A one-dimensional cluster A₂BC with contact forces

The real line holds two bosons A of mass 4, one particle B of mass 5 and one particle C of mass 1. H = Σpᵢ²/2mᵢ + Σgᵢⱼδ(xᵢ − xⱼ) over six pairs (ħ = 1), where g(AA) = −4, g(AB) = −3, g(AC) = −4 and g(BC) = −4. Is A₂BC stable, and where is the bottom E of its spectrum?

Decimal bounds, including those on the margin of stability, are rounded outwards (lower ones down, upper ones up). Percentages come from the printed bounds.

A pair of reduced mass μ has the cusp exp(−κ|x|), with κ = −μg: κ(AA) = 4 × 2 = 8, κ(AB) = 3 × 20/9 = 20/3, κ(AC) = 4 × 4/5 = 16/5 and κ(BC) = 4 × 5/6 = 10/3. So A₂ is bound at −½ × 8 × 4 = −16, AB is bound at −½ × 20/3 × 3 = −10, AC is bound at −½ × 16/5 × 4 = −32/5 and BC is bound at −½ × 10/3 × 4 = −20/3.

Hall–Post: the internal kinetic energy is the sum of the pairs' relative ones with weights (mᵢ + mⱼ)/14, and each weight divides that pair's energy. That gives E ≥ −16/(4/7) − 2 × 10/(9/14) − 2 × (32/5)/(5/14) − (20/3)/(3/7) = −8288/75 ≥ −110.5067.

Barta: E is at least the least Hψ/ψ of any positive ψ. The product ψ of the six cusps cancels every δ, and decays in each gap at the rate a = Σκ of the pairs spanning it. With vᵢ = −∂ᵢ ln ψ/mᵢ, the six orderings up to reflection have
ordering | a | v | Hψ/ψ = −Σ½mv² | probability
AABC | 268/15, 296/15, 146/15 | −67/15, −7/15, 2, 146/15 | −8978/225 − 98/225 − 10 − 10658/225 = −7328/75 | 0.2191
AACB | 268/15, 296/15, 50/3 | −67/15, −7/15, 46/15, 10/3 | −8978/225 − 98/225 − 1058/225 − 250/9 = −16384/225 | 0.1280
ABAC | 268/15, 106/5, 146/15 | −67/15, −2/3, 43/15, 146/15 | −8978/225 − 10/9 − 3698/225 − 10658/225 = −23584/225 | 0.2040
ABCA | 268/15, 106/5, 268/15 | −67/15, −2/3, 10/3, 67/15 | −8978/225 − 10/9 − 50/9 − 8978/225 = −19456/225 | 0.1111
ACAB | 268/15, 106/5, 50/3 | −67/15, −10/3, 17/15, 10/3 | −8978/225 − 50/9 − 578/225 − 250/9 = −17056/225 | 0.1191
BAAC | 50/3, 106/5, 146/15 | −10/3, −17/15, 43/15, 146/15 | −250/9 − 578/225 − 3698/225 − 10658/225 = −21184/225 | 0.2187
The least value, in ABAC, proves E ≥ −23584/225 ≥ −104.8178. The probabilities go as 1/Πa, and averaging with their unrounded values gives E ≤ −91.3369.

The v need not be a gradient. Squaring ∂ᵢ + mᵢvᵢ proves E ≥ −max Σ½mv² whenever the separation speeds of two neighbours, before and after their exchange, add up to at least −2g: 8 for AA, 6 for AB, 8 for AC and 8 for BC. The optimum rounds to this, with v reversed and negated in mirror images.
ordering | v | Σ½mv²
AABC | −4.46, −0.46, 2.15, 8.96 | 91.90345
AACB | −4.84, −0.84, 2.8, 3.99 | 91.98265
ABAC | −4.19, −0.64, 2.75, 9.02 | 91.9414
ABCA | −4.41, −0.93, 3.07, 4.8 | 91.8509
ACAB | −5, −3.19, 1.17, 3.69 | 91.8661
BAAC | −3.45, −1, 3, 9.19 | 91.9843
In AABC, for instance, AA has 2 × 4 = 8, AB has 2.61 + 3.39 = 6 with ABAC and BC has 6.81 + 1.19 = 8 with AACB. Hence E ≥ −91.9843.

For an upper bound, let the rate in a gap depend freely on the two groups that it separates: a = 18.1 for A–ABC, 17.6 for B–A₂C, 9.2 for C–A₂B, 20.3 for A₂–BC and 21.3 for AB–AC.
ordering | probability, rounded to sum to 1 | v | Σ½mv² | contacts Σga
AABC | 0.2253 | −4.525, −0.55, 2.22, 9.2 | 96.20 | −72.4 − 60.9 − 36.8 = −170.1
AACB | 0.1178 | −4.525, −0.55, 2.7, 3.52 | 76.18 | −72.4 − 81.2 − 70.4 = −224
ABAC | 0.2147 | −4.525, −0.64, 3.025, 9.2 | 102.6 | −54.3 − 63.9 − 36.8 = −155
ABCA | 0.1091 | −4.525, −0.64, 3.2, 4.525 | 88.05 | −54.3 − 85.2 − 72.4 = −211.9
ACAB | 0.1123 | −4.525, −3.2, 0.925, 3.52 | 78.76 | −72.4 − 85.2 − 52.8 = −210.4
BAAC | 0.2208 | −3.52, −0.925, 3.025, 9.2 | 93.31 | −52.8 − 85.2 − 36.8 = −174.8
The unrounded entries give E ≤ −91.6001, and sums of 3, 8 and 24 such functions, with identical particles told apart and then symmetrized, give −91.6514, −91.6932 and −91.7003 (0.65 s).

Against E ≤ −91.7003, relative gaps are 21% for Hall–Post, 14% for Barta and 0.25% for the unrounded v, whose bound is −91.9290 (10 ms). Uncertified, the optimum's multipliers (and the trial state) give probability 0.233 (0.227) to AABC, 0.223 (0.221) to BAAC and 0.229 (0.220) to ABAC, the trial state's three likeliest orderings, while ⟨δ⟩ is 10.92 (10.92) for AA, 10.33 (10.42) for AB, 6.50 (6.42) for AC and 6.57 (6.48) for BC.

The same bound on the fragments gives thresholds of at least −47.7694 for C + A₂B, at least −37.4158 for B + A₂C, at least −31.1277 for A + ABC, −68/3 for A₂ + BC and −82/5 for AB + AC. So A₂BC is stable, by at least 43.9309, or about 48% of |E|.